Bounds at every coupling for a Coulomb-plus-linear potential in two dimensions

A particle in two dimensions has H = −∇² + V with V = −4/r + gr (ħ²/2m = 1). E₀ is its lowest energy. Enclose E₀ for every g > 0 between two values of a single function.

Bounds are rounded outwards (lower ones down, upper ones up). Percentage gaps come from the rounded numbers as printed.

The ground state has no node, so work among radial states. Here ∇²ψ = ψ″ + ψ′/r, with weight r.

With s = 1/⟨1/r⟩, the square ‖ψ′ + aψ‖² ≥ 0 at the best a puts the kinetic energy at or above 1/(4s²), and ⟨r⟩ ≥ s. So E₀ ≥ ε(g), the minimum of Φ(s) = gs − 4/s + 1/(4s²). Setting Φ′ = 0 gives
  g = 1/(2s³) − 4/s² and ε = 3/(4s²) − 8/s
which is the global minimum, as Φ(t) − ε = (t − s)²[1/(4s²) + gt]/t².

The state ψ = e^(−ar) with a = 1/(2s) saturates the first inequality, but has ⟨r⟩ = 1/a = 2s. So ε(g) ≤ E₀ ≤ ε(2g), and as g → ∞ the ratio of the bounds tends to 2^(2/3) ≈ 1.59. At g = 1/10, 1 and 10, Φ is least near s = 0.1250, 0.1245 and 0.1206, and at 2 times those couplings near 0.1249, 0.1240 and 0.1170.

At three couplings, the last bounds on E₀ and their gap as a share of the kinetic energy are
g | lower | upper | numerical (uncertified) | kinetic energy (uncertified) | gap
1/10 | −15.9876 | −15.9750 | −15.9750 | 16.0 | 0.079%
1 | −15.876 | −15.750 | −15.751 | 16.2 | 0.78%
10 | −14.78 | −13.58 | −13.62 | 18.2 | 6.6%